CO¹³⁺ at a bond length of 1, lowest δ state: a lower bound from the local energy, built term by term

An electron moves around two fixed nuclei on the z axis: A, of charge 8, at z = −0.5, and B, of charge 6, at z = 0.5. Its distances are a from A and b from B. E is the lowest level with angular momentum 2 about the z axis. In atomic units, without the constant Coulomb energy between A and B,
  H = −∇²/2 + V, with V = −8/a − 6/b.
A large variational calculation gives E ≈ −8.30483 (computed), and the continuum for this symmetry starts at 0. The task is to prove a lower bound without a basis set.

Use the prolate spheroidal coordinates λ = a + b and μ = a − b, and let p = λ² − μ², so that λ ≥ 1, −1 ≤ μ ≤ 1 and V = 4μ/p − 28λ/p. The lowest state is unique and has no nodes beyond those that its symmetry forces, so it is χ times a function of λ and μ, where χ = (x + iy)². As ∇²χ = 0, ∇²(χf) = χΔf, where Δf = ∇²f + 2∇χ·∇f/χ. Then
  |∇λ|² = 4(λ² − 1)/p, |∇μ|² = 4(1 − μ²)/p, ∇λ·∇μ = 0, Δλ = 24λ/p, Δμ = −24μ/p.

The local energy of φ = χ exp(−S) is
  W = Hφ/φ = V + ΔS/2 − |∇S|²/2.
For any state ψ of this form, integration by parts gives ⟨ψ|H − W|ψ⟩ = ∫|∇ψ − ψ∇φ/φ|²/2 ≥ 0, so E ≥ inf W (Barta's inequality). Here S must be finite inside the region. It may have cusps, but no kink across a surface, which would add a delta function to W. W is concave in the coefficients of S, so optimizing them is a convex problem with one constraint for each configuration, and only a few constraints are active. Adding a multiple of f to S changes W at the rate Δf/2 − ∇S·∇f. It can raise the best bound by at most its coefficient times the sum of these rates, weighted by the active constraints' Lagrange multipliers. Limits are for ε → 0⁺. Where W diverges, the constraint is that its leading coefficient is not negative, and the rates are those of that coefficient. The rates use the printed coefficients. Multipliers and optimized values are only computed. The multipliers add up to 1, apart from those where W diverges, and negligible ones are left out. “Proved” means that W ≥ the bound, with its denominators cleared, was verified rigorously for all configurations by Bernstein subdivision. Proved bounds are rounded down, and the gaps and their percentages come from the bounds and E as printed.

Start with S = αλ + βμ, for which
  W = −2α²(λ² − 1)/p − 2β²(1 − μ²)/p + 4(3α − 7)λ/p + 4(1 − 3β)μ/p.
With β = 0.33 and α = 2.34, E ≥ −11 is proved, which leaves a gap of 2.7 to the computed E.
At the optimum, the active constraints are:
  (1) λ = 3, μ = 1 (on the axis, 1.0 from B): W = −2α² + 9α/2 − 3β/2 − 10, multiplier 1
  (2) λ = 1, μ = ε − 1 (at A): εW → 6α + 6β − 16, multiplier 0.53
  (3) λ = 1 + ε, μ = 1 (at B): εW → 6α − 6β − 12, multiplier 0.28
Constraint (1) lies on μ = 1, where
  W = −2α² + 4(1 − 3β)/(λ² − 1) + 4(3α − 7)λ/(λ² − 1).

Each new term comes from a scan of simple ones, with constants sized from the variational wave function. Every candidate in turn is added, with all the coefficients roughly optimized, and one is picked by how much of the gap it closes, with a penalty for a long Δf. The other candidates shown are sampled afterwards, favouring those that gain, but leaving out any that beat it or nearly tie. Pairs of the candidates shown are tried too, though some may be skipped. A pair is kept only if it looks clearly better than those tried that include the term picked and have no tiny coefficient. The search also tries dropping a term that it added earlier, or changing any constant in it. These tries are reported only when they are adopted.

Round 1. About 45 candidates are tried for a term γf, including these:
  f = ln(5 + λ + μ), Δf = (24(λ − μ)/(5 + λ + μ) + 4(μ² − λ²)/(5 + λ + μ)²)/p.
  f = 1/(4 + μ), Δf = (24μ/(4 + μ)² + 8(1 − μ²)/(4 + μ)³)/p.
  f = μ², Δf = 8(1 − 7μ²)/p.
  f = 1/λ², Δf = −24(1/λ⁴ + 1/λ²)/p.
With all the coefficients optimized again:
  f | rates at (1), (2), (3) | weighted sum | best γ | bound
  ln(5 + λ + μ) | −0.73, 2.4, 0 | 0.54 | no gain (meaning under about 1% of what is left to gain)
  1/(4 + μ) | 0.06, −0.67, 0.24 | −0.23 | −24 | −8.56
  μ² | −3, −12, −12 | −13 | −0.31 | −8.43
  1/λ² | 0.51, −12, −12 | −9.2 | no gain
Keep μ², so that S = αλ + βμ + γμ².
With γ = −0.31, β = 0.386 and α = 1.9, E ≥ −8.429 is proved, which leaves a gap of 0.12.
At the optimum, the active constraints are:
  (1) λ = 2.07, μ = −0.3 (0.89 from A): multiplier 0.9
  (2) λ = 2.06, μ = 0.92 (0.57 from B): multiplier 0.1

Round 2. About 40 candidates are tried for a term δf, including these:
  f = ln(20 + λ²), Δf = (8(7λ² − 1)/(20 + λ²) + 16(λ² − λ⁴)/(20 + λ²)²)/p.
  f = ln(2 + μ), Δf = (4(μ² − 1)/(2 + μ)² − 24μ/(2 + μ))/p.
  f = 1/λ².
  f = μ²/(1 + λ), Δf = (8(1 − 7μ²)/(1 + λ) − 24λμ²/(1 + λ)² + 8μ²(λ² − 1)/(1 + λ)³)/p.
  f = λ², Δf = 8(7λ² − 1)/p. It makes ε²W → −8δ² at λ = 1/ε + 1, μ = 0, so δ = 0.
With all the coefficients optimized again:
  f | rates at (1), (2) | weighted sum | best δ | bound
  ln(20 + λ²) | 0.078, 0.11 | 0.081 | 1.1 | −8.336
  ln(2 + μ) | 0.063, −1.1 | −0.053 | −0.39 | −8.407
  1/λ² | 0.52, 0.63 | 0.53 | 0.064 | −8.393
  μ²/(1 + λ) | 0.222, −1.76 | 0.024 | no gain
Keep ln(20 + λ²), so that S = αλ + βμ + γμ² + δ ln(20 + λ²).
With δ = 1.1, γ = −0.31, β = 0.39 and α = 1.693, E ≥ −8.337 is proved, which leaves a gap of 0.032.
At the optimum, the active constraints are:
  (1) λ = 1.73, μ = −0.3 (0.72 from A): multiplier 0.61
  (2) λ = 3.06, μ = 0.94 (1.1 from B): multiplier 0.25
  (3) λ = 3.1, μ = −0.3 (1.4 from A): multiplier 0.14

Round 3. About 35 candidates are tried for a term ηf, including these:
  f = ln(λ² + μ²), Δf = 8(2 + 5λ² + 5μ²)/(λ² + μ²)².
  f = ln(2 + μ).
  f = μ⁶, Δf = 24(5μ⁴ − 11μ⁶)/p.
  f = ln(2 − μ), Δf = (24μ/(2 − μ) − 4(1 − μ²)/(2 − μ)²)/p.
  f = ln(2 + λ²), Δf = (8(7λ² − 1)/(2 + λ²) + 16(λ² − λ⁴)/(2 + λ²)²)/p.
With all the coefficients optimized again:
  f | rates at (1), (2), (3) | weighted sum | best η | bound
  ln(λ² + μ²) | 1.74, −2.50, −2.29 | 0.12 | no gain
  ln(2 + μ) | 0.088, −0.45, 0.027 | −0.055 | −0.38 | −8.316
  μ⁶ | 0.14, −5.2, 0.044 | −1.2 | −0.0060 | −8.334
  ln(2 − μ) | −0.34, 1.2, −0.10 | 0.079 | 0.59 | −8.321
  ln(2 + λ²) | 1.31, −1.98, −1.83 | 0.048 | 0.084 | −8.334
Keep ln(2 + μ), so that S = αλ + βμ + γμ² + δ ln(20 + λ²) + η ln(2 + μ).
With η = −0.38, δ = 1.1, γ = −0.3494, β = 0.5806 and α = 1.6893, E ≥ −8.3167 is proved, which leaves a gap of 0.012.
At the optimum, the active constraints are:
  (1) λ = 1.73, μ = −0.26 (0.74 from A): multiplier 0.572
  (2) λ = 3.06, μ = 0.62 (1.2 from B): multiplier 0.4
  (3) λ = 1.7, μ = −1 (on the axis, 0.35 from A): multiplier 0.02
  (4) λ = 1.7, μ = 0.6 (0.55 from B): multiplier 0.007
  (5) λ = 3.1, μ = −0.3 (1.4 from A): multiplier 0.001
Constraint (3) lies on μ = −1, where
  W = 4δ/(20 + λ²) + 24δλ²/((20 + λ²)(λ² − 1)) − 8δλ²/(20 + λ²)² + 4(3β − 6γ + 3η − 1)/(λ² − 1) + 4(3α − 7)λ/(λ² − 1) − 2(α + 2δλ/(20 + λ²))².

Round 4. About 30 candidates are tried for a term ζf, including these:
  f = ln(2 + λ − μ), Δf = (24(λ + μ)/(2 + λ − μ) + 4(μ² − λ²)/(2 + λ − μ)²)/p.
  f = μ²/(0.05 + μ²), Δf = (8(1 − 7μ²)/(0.05 + μ²) + 8(11μ⁴ − 5μ²)/(0.05 + μ²)² + 32(μ⁴ − μ⁶)/(0.05 + μ²)³)/p.
  f = 1/λ².
  f = ln(1 + λ − μ), Δf = (24(λ + μ)/(1 + λ − μ) + 4(μ² − λ²)/(1 + λ − μ)²)/p.
  f = 1/(1.3 + μ), Δf = (24μ/(1.3 + μ)² + 8(1 − μ²)/(1.3 + μ)³)/p.
With all the coefficients optimized again:
  f | rates at (1), (2), (3), (4), (5) | weighted sum | best ζ | bound
  ln(2 + λ − μ) | 0.29, −0.60, −0.72, 1.5, −0.66 | −0.079 | no gain
  μ²/(0.05 + μ²) | −6.7, −0.46, −0.58, −1.8, −1.8 | −4.0 | −0.00017 | −8.3159
  1/λ² | 0.12, 0.34, 0.060, 0.045, 0.32 | 0.21 | 0.018 | −8.3131
  ln(1 + λ − μ) | 0.33, −0.82, −0.95, 2.1, −0.83 | −0.14 | no gain
  1/(1.3 + μ) | 0.79, 0.26, −71, 0.94, 0.22 | −0.86 | −0.010 | −8.3125
Keep 1/(1.3 + μ), so that S = αλ + βμ + γμ² + δ ln(20 + λ²) + η ln(2 + μ) + ζ/(1.3 + μ).
With ζ = −0.01, η = −0.6, δ = 1.1, γ = −0.3714, β = 0.6827 and α = 1.6885, E ≥ −8.3127 is proved, which leaves a gap of 0.0079.
At the optimum, the active constraints are:
  (1) λ = 3.06, μ = −0.27 (1.4 from A): multiplier 0.42
  (2) λ = 1.73, μ = −0.27 (0.73 from A): multiplier 0.28
  (3) λ = 1.73, μ = 0.43 (0.65 from B): multiplier 0.22
  (4) λ = 1.73, μ = −0.76 (0.49 from A): multiplier 0.08

Round 5. About 30 candidates are tried for a term κf, including these:
  f = ln(0.05 + μ²), Δf = (8(1 − 7μ²)/(0.05 + μ²) + 16(μ⁴ − μ²)/(0.05 + μ²)²)/p.
  f = 1/λ, Δf = −8(1/λ³ + 2/λ)/p.
  f = μ⁶.
  f = ln(2 + λ²).
  f = μ⁴/λ², Δf = 24(2μ²/λ² − μ⁴/λ⁴ − 7μ⁴/λ²)/p.
One more from the sample is left out, because its weighted sum of rates is unreliable.
With all the coefficients optimized again:
  f | rates at (1), (2), (3), (4) | weighted sum | best κ | bound
  ln(0.05 + μ²) | −1.2, −3.8, −10, −8.7 | −4.5 | −0.000064 | −8.3123
  1/λ | 0.44, −0.16, −0.16, −0.19 | 0.090 | 0.051 | −8.3087
  μ⁶ | 0.031, 0.098, 0.42, −1.4 | 0.021 | no gain
  ln(2 + λ²) | −1.80, 1.31, 1.36, 1.58 | 0.036 | 0.083 | −8.3108
  μ⁴/λ² | 0.019, 0.18, 0.22, −1.0 | 0.027 | no gain
Keep 1/λ, so that S = αλ + βμ + γμ² + δ ln(20 + λ²) + η ln(2 + μ) + ζ/(1.3 + μ) + κ/λ.
With κ = 0.051, ζ = −0.01, η = −0.6, δ = 0.91, γ = −0.3713, β = 0.6826 and α = 1.7311, E ≥ −8.3089 is proved, which leaves a gap of 0.0041.

In all, S = 1.7311λ + 0.6826μ − 0.3713μ² + 0.91 ln(20 + λ²) − 0.6 ln(2 + μ) − 0.01/(1.3 + μ) + 0.051/λ
gives E ≥ −8.3089. The gap is 0.15% of the first one, and 0.049% of the binding energy. Optimized, all the terms give −8.3087, and leaving out one that was added earlier would give:
  without μ²: −8.482
  without ln(20 + λ²): −8.351
  without ln(2 + μ): −8.326
  without 1/(1.3 + μ): −8.3127